The third electron miniband of an InGaAs-based superlattice with ten layers in 44.9 nm

At zero in-plane momentum, an electron's envelope u(z) has H = −(d/dz) p (d/dz) + V, with p = (38.1/m) meV nm² for a relative mass m. These model layers repeat without end:

layer | material | d (nm) | V (meV) | m
1 | In0.52Al0.48As | 1.2 | 520 | 0.075
2 | In0.53Ga0.47As | 6 | 0 | 0.043
3 | In0.52Al0.48As | 1.2 | 520 | 0.075
4 | In0.53Ga0.47As | 7 | 0 | 0.043
5 | In0.52Al0.48As | 1.5 | 520 | 0.075
6 | In0.53Ga0.47As | 8 | 0 | 0.043
7 | In0.52Al0.48As | 2 | 520 | 0.075
8 | In0.53Ga0.47As | 8 | 0 | 0.043
9 | In0.52Al0.48As | 2 | 520 | 0.075
10 | In0.53Ga0.47As | 8 | 0 | 0.043

Enclose miniband 3 for all Bloch vectors, in meV.

All bounds are rounded outwards (lower ones down, upper ones up). Widths, gaps and percentages come from the printed bounds.

A free (Neumann) cut lets u jump, so it can only lower the levels. A hard (Dirichlet) one forces u = 0, and can only raise them. Neither leaves any dependence on the Bloch vector. Cutting all ten interfaces leaves boxes with levels V + p(jπ/d)², from j = 0 if free and j = 1 if hard. Here p ≈ 508.0, 886.0, 508.0, 886.0, 508.0, 886.0, 508.0, 886.0, 508.0, 886.0 and pπ²/d² ≈ 3482, 242.9, 3482, 178.5, 2228, 136.6, 1253, 136.6, 1253, 136.6. Rounded outwards, the free levels start 0, 0, 0, 0 and the hard ones 137, 137, 137, 179.

Cutting through the middles of layers 1, 3, 5, 7 and 9 leaves five wells.

between layers | lowest free levels ≥ | lowest hard levels ≤
1 and 3 | 63.8 | 142.4
3 and 5 | 56.6, 260.2 | 107.8
5 and 7 | 53.7, 228.0 | 81.1, 330.1
7 and 9 | 56.8 | 77.9, 317.8
9 and 1 | 50.8, 222.9 | 83.7, 340.2

Sorted, these put miniband 3 in [56.6, 83.7] and miniband 4 above 56.8, which doesn't separate them.

Each level is certified by a count. A layer's solution with end values u and w gives ⟨H − E⟩ = a(u² + w²) − 2buw, where q = √(|E − V|/p), a = pq cot qd and b = pq/sin qd (hyperbolic if E < V). Adding these forms gives an exact Schur complement, a cyclic matrix in which neighbouring interfaces couple by −b (the last by +b if u is antiperiodic). So the levels below E number Σ ⌊qd/π⌋, over layers with E > V, plus that matrix's negative pivots (Wittrick–Williams).

By Floquet theory the bottom of miniband 3 is the third periodic level. At E = 67, with p and q unrounded in the later columns:

layer | E − V | q | qd | a | b
1 | −453 | 0.9443 | 1.133 | 590.70 | 344.68
2 | 67 | 0.2750 | 1.650 | −19.32 | 244.41
3 | −453 | 0.9443 | 1.133 | 590.70 | 344.68
4 | 67 | 0.2750 | 1.925 | −90.07 | 259.77
5 | −453 | 0.9443 | 1.416 | 539.69 | 247.28
6 | 67 | 0.2750 | 2.200 | −177.31 | 301.34
7 | −453 | 0.9443 | 1.889 | 502.18 | 148.54
8 | 67 | 0.2750 | 2.200 | −177.31 | 301.34
9 | −453 | 0.9443 | 1.889 | 502.18 | 148.54
10 | 67 | 0.2750 | 2.200 | −177.31 | 301.34

From the interface before layer 1, the diagonal is 413.39, 571.38, 571.38, 500.63, 449.62, 362.38, 324.87, 324.87, 324.87, 324.87 and the corner entry −301.34. These rounded entries have pivots 413, 284, 361, 172, 56.3, −724, 450, 276, −4.3, 288, of the same signs as the exact ones, so the count is 0 + 2 = 2 and the bottom is above 67.

The top of miniband 3 is the third antiperiodic level. At E = 71.5:

layer | E − V | q | qd | a | b
1 | −448.5 | 0.9396 | 1.128 | 589.16 | 345.36
2 | 71.5 | 0.2841 | 1.704 | −33.83 | 253.96
3 | −448.5 | 0.9396 | 1.128 | 589.16 | 345.36
4 | 71.5 | 0.2841 | 1.988 | −111.71 | 275.37
5 | −448.5 | 0.9396 | 1.409 | 537.91 | 248.01
6 | 71.5 | 0.2841 | 2.273 | −212.76 | 329.58
7 | −448.5 | 0.9396 | 1.879 | 500.12 | 149.26
8 | 71.5 | 0.2841 | 2.273 | −212.76 | 329.58
9 | −448.5 | 0.9396 | 1.879 | 500.12 | 149.26
10 | 71.5 | 0.2841 | 2.273 | −212.76 | 329.58

From the interface before layer 1, the diagonal is 376.40, 555.33, 555.33, 477.45, 426.20, 325.15, 287.36, 287.36, 287.36, 287.36 and the corner entry 329.58. These rounded entries have pivots 376, 238, 285, 58.7, −865, 396, 13.2, −1395, 365, −11.7, of the same signs as the exact ones, so the count is 0 + 3 = 3 and the top is below 71.5.

Bisecting on the same count gives the levels for each choice of cut:

cut at | bottom ≥ | top ≤ | excess over the last row's width | time
every interface | 0 | 137 | 2993% | –
every barrier | 56.6 | 83.7 | 512% | 0.6 s
middle of layer 1 only | 66.2 | 77.6 | 157% | 0.1 s on average
middle of layer 2 only | 66.51 | 71.94 | 23% | –
middle of layer 3 only | 66.73 | 71.55 | 8.8% | –
middle of layer 4 only | 66.31 | 72.40 | 37% | –
middle of layer 5 only | 64.9 | 77.3 | 180% | –
middle of layer 6 only | 62.7 | 73.8 | 151% | –
middle of layer 7 only | 64.69 | 73.15 | 91% | –
middle of layer 8 only | 67.0 | 77.8 | 144% | –
middle of layer 9 only | 64.72 | 72.51 | 76% | –
middle of layer 10 only | 62.9 | 76.2 | 200% | –
no cut | 67.05 | 71.48 | – | 0.1 s

The free cut in layer 7 loses about 2.4 at the bottom. Adding γu² just after it and subtracting γu² just before it changes nothing in the uncut crystal, but makes the bound 66.52 at γ = 230, 67.05 at γ = 450 and 66.12 at γ = 900 meV nm. These γ are chosen from the uncut crystal's edge state, as about half, once and twice its p(du/dz)/u ≈ 451 there.

With no cut, the bottom is also at most 67.06 and the top at least 71.47, so the width lies in [4.41, 4.43]. Miniband 2 ends in [62.39, 62.40], so the gap below lies in [4.65, 4.67]. Miniband 4 starts in [77.86, 77.87], so the gap above lies in [6.38, 6.40].